Temple's bound with a proved gap for a 12-site piece of the triangular lattice in the Hubbard model

The sites, with one orbital each, lie on a triangular grid:

 1   2   3
   4   5   6   7
     8   9  10  11
          12

The 22 nearest-neighbour bonds are 1–2–3, 4–5–6–7, 8–9–10–11, 1–4, 2–4, 2–5, 3–5, 3–6, 4–8, 5–8, 5–9, 6–9, 6–10, 7–10, 7–11, 9–12 and 10–12. The Hamiltonian is H = −Σ tᵢⱼhᵢⱼ + U Σ nᵢ↑nᵢ↓, where hᵢⱼ = Σσ (c†ᵢσ cⱼσ + h.c.) hops along a bond. The hopping tᵢⱼ is 0.5 on 6–10, and 1 on the other bonds, with U = 8.

With four electrons and total spin 0, this finite lattice model has 1,716 multiplets, with energies E₀ ≤ E₁ ≤ …. We bound E₀ from both sides, using only products of the Hamiltonian with vectors.

Bounds are rounded outwards: lower ones (including Temple's ρ) down, and upper ones (the mean energies) up. Differences and percentages come from the printed numbers.

Temple's inequality says that a state with mean energy m and variance σ² gives E₀ ≥ m − σ²/(ρ − m), provided that m < ρ ≤ E₁. It follows from ⟨(H − E₀)(H − ρ)⟩ ≥ 0. A Ritz value for E₁ is an upper bound, so it can't serve as ρ. But the repulsion is positive, so no level Eⱼ falls as U grows, and at U = 0 all are known. The one-electron levels are −4.0192, −2.6727, −1.3364, −1.1723, −0.4796, 0.3078, 1, 1.2709, 1.3803, 1.5010, 1.9715 and 2.2488. Listing their occupations from the lowest up, the free singlets begin:

level | occupations | energy
E₀ | 22 | −13.3838
E₁ | 211 | −12.0475
E₂ | 2101 | −11.8834
E₃ | 21001 | −11.1907
E₄ | 202 | −10.7112
E₅ | 121 | −10.7010

The free E₁ gives ρ = −12.048, but at U = 8 the best trial state has m = −11.796230, which is above it. So start from E₃ ≥ −11.191 and raise U in steps, with the start and the steps planned from the numerical low spectrum up to the final U. Eⱼ ≥ x means that at most j levels lie below x, so finding i of them in a window under x leaves at most j − i below the window, there and at all larger U. Residuals verify each value to 10⁻⁴ (0.03 s in all, without the planning).

U | known | eigenvalues found below that | conclusion
2.1 | E₃ ≥ −11.191 | −11.2008 | E₂ ≥ −11.201
2.7 | E₂ ≥ −11.201 | −11.2184 | E₁ ≥ −11.219

So ρ = −11.219 is valid at U = 8, whereas such a chain from E₂ is estimated to end near −11.91. The trial states are Lanczos vectors grown from the free ground singlet, which has Σ⟨nᵢ↑nᵢ↓⟩ = 0.008 + 0.046 + 0.010 + 0.045 + 0.071 + 0.027 + 0.028 + 2×0.009 + 0.039 + 0.083 + 0.012 = 0.387, and so m ≈ −13.3838 + 8×0.387. The tridiagonal matrix begins with −10.29, 2.55, 11.29, 0.96, 3.08 on its diagonal and 4.37, 4.93, 9.45, 5.26 beside it. Lehmann's bound is Temple's for the vector of the same Krylov space that makes it highest. Widths are shares of the 1.51 that m gains in all.

Lanczos steps | m ≥ E₀ | σ² | ρ − m | Temple | width | Lehmann | width
0 | −10.287 | 19.1 | −0.932 | no bound | – | no bound | –
1 | −11.634 | 2.11 | 0.415 | −16.8 | 342% | −16.4 | 316%
2 | −11.732 | 0.402 | 0.513 | −12.52 | 52% | −12.39 | 44%
3 | −11.779 | 0.148 | 0.560 | −12.05 | 18% | −11.96 | 12%
4 | −11.791 | 0.0304 | 0.572 | −11.845 | 3.6% | −11.832 | 2.7%
6 | −11.7955 | 0.00600 | 0.5765 | −11.806 | 0.70% | −11.8015 | 0.40%
8 | −11.79613 | 0.000697 | 0.57713 | −11.7974 | 0.084% | −11.79686 | 0.048%
10 | −11.796217 | 0.000103 | 0.577217 | −11.79640 | 0.012% | −11.796313 | 0.0064%
12 | −11.796230 | 0.0000185 | 0.577230 | −11.796263 | 0.0022% | −11.796249 | 0.0013%

Taking E₀ ≈ −11.796230, after three steps the upper bound is off by 0.017 and Temple's by 0.25. The inequality allows the admixed states to sit at ρ, 0.577 above E₀, while their typical excitation energy σ²/(m − E₀) is 0.148/0.017 ≈ 8.7. The numerical E₁ ≈ −10.517 in place of ρ would narrow Temple's last bracket by a factor of 2.22. Temple's last bound is −11.796263, and Lehmann's best gives −11.796249 ≤ E₀ ≤ −11.796230. This singlet is nondegenerate, with the next at least 0.577230 higher.